Smearing bounds for a quantum plasma of three species

Point charges Z fill space on a rigid background of charge density −3/(4πr_s³), with Coulomb forces, in Hartree units. We bound the ground-state energy per particle, ε, at r_s = 0.05, 0.2, 1.5 and 6.

Species | Fixed share | Z | Mass | Statistics
A | 0.5 | 1 | 1 | Bose
B | 0.4 | 2 | 5 | Bose
C | 0.1 | 4 | 8 | Fermi, two flavours

Bounds are rounded outwards (lower ones down, upper ones up) unless marked ≈, and each species' trial energy is rounded up. Gaps come from the printed numbers.

Following Lieb and Narnhofer, smear each charge over a radius R, with a share Q(y) of it within yR. By Newton's theorem that lowers the repulsion, and with the self-energies Z²α/R added the electrostatic energy is positive. Here α = (1 + ∫₀¹Q²/y² dy)/2. The background costs ZβR²/(2r_s³) more, with β = ∫₀¹y² dQ. The best R = r_s∛(Zα/β) bounds the potential energy by −cZ^(5/3)/r_s, where c = (3/2)∛(α²β).

(a) The density ∝ (1 + y²)/y² has Q = (3/4)y + (1/4)y³, so Q²/y² = 9/16 + (3/8)y² + (1/16)y⁴. Then 2α = 1 + 9/16 + 1/8 + 1/80 = 17/10, and β = 1/4 + 3/20 = 2/5. So ∛(α/β) = 1.286 and c ≤ 0.9918.

(b) The density ∝ (1 + y²)(1 − y)/y has Q = (30/13)y² − (20/13)y³ + (15/13)y⁴ − (12/13)y⁵, so Q²/y² = (900/169)y² − (1200/169)y³ + (100/13)y⁴ − (1320/169)y⁵ + (705/169)y⁶ − (360/169)y⁷ + (144/169)y⁸. Then 2α = 1 + 300/169 − 300/169 + 20/13 − 220/169 + 705/1183 − 45/169 + 16/169 = 1965/1183, and β = 15/13 − 12/13 + 10/13 − 60/91 = 31/91. So ∛(α/β) = 1.346 and c ≤ 0.9257.

(c) The density ∝ y(1 + 2y)(1 − y⁵) has Q = (45/61)y⁴ + (72/61)y⁵ − (20/61)y⁹ − (36/61)y¹⁰, so Q²/y² = (2025/3721)y⁶ + (6480/3721)y⁷ + (5184/3721)y⁸ − (1800/3721)y¹¹ − (6120/3721)y¹² − (5184/3721)y¹³ + (400/3721)y¹⁶ + (1440/3721)y¹⁷ + (1296/3721)y¹⁸. Then 2α = 1 + 2025/26047 + 810/3721 + 576/3721 − 150/3721 − 6120/48373 − 2592/26047 + 400/63257 + 80/3721 + 1296/70699 = 19218700/15624479, and β = 30/61 + 360/427 − 180/671 − 30/61 = 2700/4697. So ∛(α/β) = 1.023 and c ≤ 0.9020.

The uniform ball has α = β = 3/5 and c = 9/10, the best of these. Here ⟨Z^(5/3)⟩ = 0.5 + 0.4 × 3.1748 + 0.1 × 10.079 = 2.7778, which one radius for all would raise to ∛(⟨Z²⟩²⟨Z⟩) = ∛(3.7² × 1.7) = 2.8551. Ideal Fermi seas bound the kinetic energy by (0.1 × 0.020891)/r_s² ≈ 0.0020891/r_s². From above, fermions take the best of a Fermi sea, a polarized one and a polarized determinant of Gaussians on a bcc lattice while bosons take a Bogoliubov state or a bcc crystal of Gaussians. The species are either mixed but independent, or apart in neutral domains, and the table has each one's energy per particle.

r_s | 0.05 | 0.2 | 1.5 | 6
ε ≥, uniform balls of one radius | −50.56 | −12.80 | −1.713 | −0.4283
ε ≥, (a) | −54.27 | −13.73 | −1.836 | −0.4592
ε ≥, (b) | −50.60 | −12.81 | −1.714 | −0.4286
ε ≥, (c) | −49.28 | −12.48 | −1.670 | −0.4176
ε ≥, uniform balls with R ∝ ∛Z | −49.17 | −12.45 | −1.666 | −0.4167
A mixed | −2.55 (Bogoliubov) | −0.82 (Bogoliubov) | −0.140 (Bogoliubov) | −0.0446 (crystal)
B mixed | −15.24 (Bogoliubov) | −4.17 (Bogoliubov) | −1.120 (crystal) | −0.3244 (crystal)
C mixed | −65.73 (crystal) | −22.12 (crystal) | −3.436 (crystal) | −0.8941 (crystal)
ε ≤, mixed | −13.94 | −4.29 | −0.861 | −0.2414
A apart | −3.53 (Bogoliubov) | −1.16 (Bogoliubov) | −0.204 (Bogoliubov) | −0.0561 (Bogoliubov)
B apart | −19.13 (Bogoliubov) | −5.30 (Bogoliubov) | −1.378 (crystal) | −0.4093 (crystal)
C apart | −86.53 (crystal) | −33.29 (crystal) | −5.440 (crystal) | −1.4326 (crystal)
ε ≤, apart | −18.07 | −6.02 | −1.197 | −0.3350
best gap/(0.9⟨Z^(5/3)⟩/r_s) | 62% | 51% | 28% | 20%